Ground-state bootstrap of an anharmonic well in a magnetic field

A spinless particle of unit mass and charge moves in ℝ², with ħ = 1, in a uniform field B = 1 across the plane. H = ½(p − A)² + V, with A = ½B(−y, x) and
  V = 2(x² + y²) − (x² + y²)² + 0.5(x² + y²)³ + x.
Bound the ground energy E₀ on both sides.

Bounds, including those on V and trial energies, are rounded outwards (lower ones down, upper ones up). Widths and growth factors come from the printed numbers, and keep two significant digits.

Expanded,
  H = 0.5p_x² + 0.5p_y² − 0.5xp_y + 0.5yp_x + 0.5x⁶ + 1.5x⁴y² + 1.5x²y⁴ + 0.5y⁶ − x⁴ − 2x²y² − y⁴ + 2.125x² + 2.125y² + x.
Means are averaged over the symmetry y → −y with complex conjugation. The equations of motion are
  i[H, x] = p_x + 0.5y
  i[H, y] = p_y − 0.5x
  i[H, p_x] = 0.5p_y − 3x⁵ − 6x³y² − 3xy⁴ + 4x³ + 4xy² − 4.25x − 1
  i[H, p_y] = −0.5p_x − 3x⁴y − 6x²y³ − 3y⁵ + 4x²y + 4y³ − 4.25y
and stationarity gives
  O = y: ⟨p_y⟩ − 0.5⟨x⟩ = 0
  O = p_x: 0.5⟨p_y⟩ − 3⟨x⁵⟩ − 6⟨x³y²⟩ − 3⟨xy⁴⟩ + 4⟨x³⟩ + 4⟨xy²⟩ − 4.25⟨x⟩ − 1 = 0
  O = xy: ⟨xp_y⟩ + ⟨yp_x⟩ − 0.5⟨x²⟩ + 0.5⟨y²⟩ = 0
  O = xp_x: ⟨p_x²⟩ + 0.5⟨xp_y⟩ + 0.5⟨yp_x⟩ − 3⟨x⁶⟩ − 6⟨x⁴y²⟩ − 3⟨x²y⁴⟩ + 4⟨x⁴⟩ + 4⟨x²y²⟩ − 4.25⟨x²⟩ − ⟨x⟩ = 0
  O = yp_y: ⟨p_y²⟩ − 0.5⟨xp_y⟩ − 0.5⟨yp_x⟩ − 3⟨x⁴y²⟩ − 6⟨x²y⁴⟩ − 3⟨y⁶⟩ + 4⟨x²y²⟩ + 4⟨y⁴⟩ − 4.25⟨y²⟩ = 0
No operator lowers the ground energy, so ⟨O†[H, O]⟩ ≥ 0:
  O = x − iy: −⟨xp_y⟩ + ⟨yp_x⟩ + 0.5⟨x²⟩ + 0.5⟨y²⟩ + 1 ≥ 0
  O = p_x + ip_y: −0.5⟨p_x²⟩ − 0.5⟨p_y²⟩ + 3⟨x⁵p_y⟩ − 3⟨x⁴yp_x⟩ + 6⟨x³y²p_y⟩ − 6⟨x²y³p_x⟩ + 3⟨xy⁴p_y⟩ − 3⟨y⁵p_x⟩ − 4⟨x³p_y⟩ + 4⟨x²yp_x⟩ − 4⟨xy²p_y⟩ + 4⟨y³p_x⟩ + 4.25⟨xp_y⟩ − 4.25⟨yp_x⟩ + ⟨p_y⟩ + 9⟨x⁴⟩ + 18⟨x²y²⟩ + 9⟨y⁴⟩ − 8⟨x²⟩ − 8⟨y²⟩ + 4.25 ≥ 0
  O = p_x − ip_y: 0.5⟨p_x²⟩ + 0.5⟨p_y²⟩ − 3⟨x⁵p_y⟩ + 3⟨x⁴yp_x⟩ − 6⟨x³y²p_y⟩ + 6⟨x²y³p_x⟩ − 3⟨xy⁴p_y⟩ + 3⟨y⁵p_x⟩ + 4⟨x³p_y⟩ − 4⟨x²yp_x⟩ + 4⟨xy²p_y⟩ − 4⟨y³p_x⟩ − 4.25⟨xp_y⟩ + 4.25⟨yp_x⟩ − ⟨p_y⟩ + 9⟨x⁴⟩ + 18⟨x²y²⟩ + 9⟨y⁴⟩ − 8⟨x²⟩ − 8⟨y²⟩ + 4.25 ≥ 0
  O = p_x − ix: −⟨p_x²⟩ + 0.5⟨xp_y⟩ − 0.5⟨yp_x⟩ − 3⟨x⁶⟩ − 6⟨x⁴y²⟩ − 3⟨x²y⁴⟩ + 11.5⟨x⁴⟩ + 13⟨x²y²⟩ + 1.5⟨y⁴⟩ − 10.25⟨x²⟩ − 2⟨y²⟩ − ⟨x⟩ + 2.625 ≥ 0
  O = p_y − iy: −⟨p_y²⟩ + 0.5⟨xp_y⟩ − 0.5⟨yp_x⟩ − 3⟨x⁴y²⟩ − 6⟨x²y⁴⟩ − 3⟨y⁶⟩ + 1.5⟨x⁴⟩ + 13⟨x²y²⟩ + 11.5⟨y⁴⟩ − 2⟨x²⟩ − 10.25⟨y²⟩ + 2.625 ≥ 0
Products of x and p are Weyl-ordered.

The lowest Landau level and V ≥ −0.13, which a sum of squares proves, give E₀ ≥ 0.37. With mixed moments, H equals 1.61 + v†Gv, where the positive pivots of G's Gaussian elimination show that it is a sum of squares:
  v = (p_y, ip_x, iy³, xy², x³, iy, x, 1), G = [0.5, −0.13, 0.04, 0, 0, −0.93, −0.25, 0; −0.13, 0.5, 0, 0.1, 0.11, 0.25, 0.84, 0.25; 0.04, 0, 0.5, 0, 0, −0.5, 0, 0.006; 0, 0.1, 0, 1.5, 0.75, 0, −1, 0; 0, 0.11, 0, 0.75, 0.5, 0, −0.5, 0; −0.93, 0.25, −0.5, 0, 0, 2.105, 0.47, 0; −0.25, 0.84, 0, −1, −0.5, 0.47, 2.455, 0.5; 0, 0.25, 0.006, 0, 0, 0, 0.5, 0.16], pivots ≈ 0.50, 0.47, 0.50, 1.5, 0.12, 0.0099, 0.0058, 0.0063
So E₀ ≥ 1.61.

By themselves, squares O†O with O above weight 3 add nothing, since their leading terms can't cancel. They count in the rows that impose both ⟨O†O⟩ ≥ 0 and ⟨O†[H, O]⟩ ≥ 0. The weights are 1 for x and y and 3 for each momentum. The table has the least and greatest ⟨H⟩ that the constraints allow, for all O up to a weight, from exactly checked semidefinite duals. The width between them is relative to E₀ − min V ≈ 1.92.

constraints | free moments | lower | upper | width | seconds
squares only | 27 | 1.65 | none | — | 0.03
both, weight 3 | 27 | 1.65 | 2.23 | 0.30 | 0.08
both, weight 4 | 48 | 1.766 | 1.832 | 0.034 | 0.3
both, weight 5 | 76 | 1.78616 | 1.7891 | 0.0015 | 1
both, weight 6 | 106 | 1.786717 | 1.786769 | 2.7×10⁻⁵ | 4
both, weight 7 | 148 | 1.78672973 | 1.78672977 | 2.1×10⁻⁸ | 18

A trial state with 46 oscillator states a mode gives E₀ ≤ 1.78672975. With constraints left out at weight 5, each bound's distance from the opposite end of the best interval, [1.78672973, 1.78672975], grows by the factor in brackets:

restriction | lower | upper
momenta appear in no product | 1.774 (×22) | 2.22 (×180)
no O above weight 3 mixes variables | 1.757 (×52) | 1.885 (×41)
⟨O†[H, O]⟩ ≥ 0 only to weight 4, stationarity kept | 1.78608 (×1.1) | 1.806 (×8.1)
⟨O†O⟩ only to weight 4 | 1.774 (×22) | 1.820 (×14)

With ⟨H⟩ at most the trial state's energy, the constraints bound other means, beside uncertified values.

mean of | certified at weight 5 | an optimum with squares only
L = xp_y − yp_x | [0.03159, 0.03240] | 0.040
x² + y² | [0.5421, 0.5440] | 0.60
x | [−0.2527, −0.2511] | −0.28
x² − y² | [0.0563, 0.0576] | 0.068
(x² + y²)² | [0.5415, 0.5443] | 0.71

The trial states (x + iy)ᵐ exp(−(x² + y²)/4v) have energies
  m = 0: 0.25/v + 4.25v − 8v² + 24v³ ≤ 1.933 at v = 0.24
  m = 1: 0.5/v − 0.5 + 8.5v − 24v² + 96v³ ≤ 3.497 at v = 0.21
At B = 0, weight 5 and a trial state put the ground energy in [1.72553, 1.72616], so the diamagnetic shift is in [0.060569, 0.061200]. In other fields, at weight 5:

B | E₀ | ⟨xp_y − yp_x⟩
0.5 | [1.7408, 1.7441] | [0.0151, 0.0165]
1.5 | [1.8599, 1.8625] | [0.0489, 0.0503]
2 | [1.9598, 1.9621] | [0.0678, 0.0693]